An entropy bound for a polygonal well

A particle in the plane has H = −∇² + N² (ħ²/2m = 1), where N = max[2y − 2x, −x − 2y, 2x − y, x + y, 2y]. Enclose its lowest energy E₀.

Bounds are rounded outwards (lower ones down, upper ones up). Percentage gaps come from the rounded numbers as printed.

Cut the polygon N ≤ 1 into triangles from the origin. The polygon's sides are
  2y − 2x = 1 from (0, 1/2) to (−2/3, −1/6): area 1/6, |∇N|² = 8
  −x − 2y = 1 from (−2/3, −1/6) to (1/5, −3/5): area 13/60, |∇N|² = 5
  2x − y = 1 from (1/5, −3/5) to (2/3, 1/3): area 7/30, |∇N|² = 5
  x + y = 1 from (2/3, 1/3) to (1/2, 1/2): area 1/12, |∇N|² = 2
  2y = 1 from (1/2, 1/2) to (0, 1/2): area 1/8, |∇N|² = 4
So its area is A = 1/6 + 13/60 + 7/30 + 1/12 + 1/8 = 33/40, and |∇N|² has the mean μ = (4/3 + 13/12 + 7/6 + 1/6 + 1/2)/(33/40) = 170/33.

The logarithmic Sobolev inequality and Gibbs's principle give βE₀ ≥ 2 + ln(πβ/Z) for every β > 0, where Z = ∫exp(−βN²) = A/β. The best β makes the right side 2. The logarithmic Sobolev bound is E₀ ≥ 2√(π/A) = 2√(40π/33) = 4√330·√π/33 > 3.90.

The state exp(−aN²/2) has the energy μa + 1/a. The best width of the trial state gives E₀ ≤ 2√μ = 2√(170/33) = 2√5610/33 < 4.54.

So 3.90 ≤ E₀ ≤ 4.54, a gap of 14% of the upper bound. A grid gives about 4.05 (uncertified).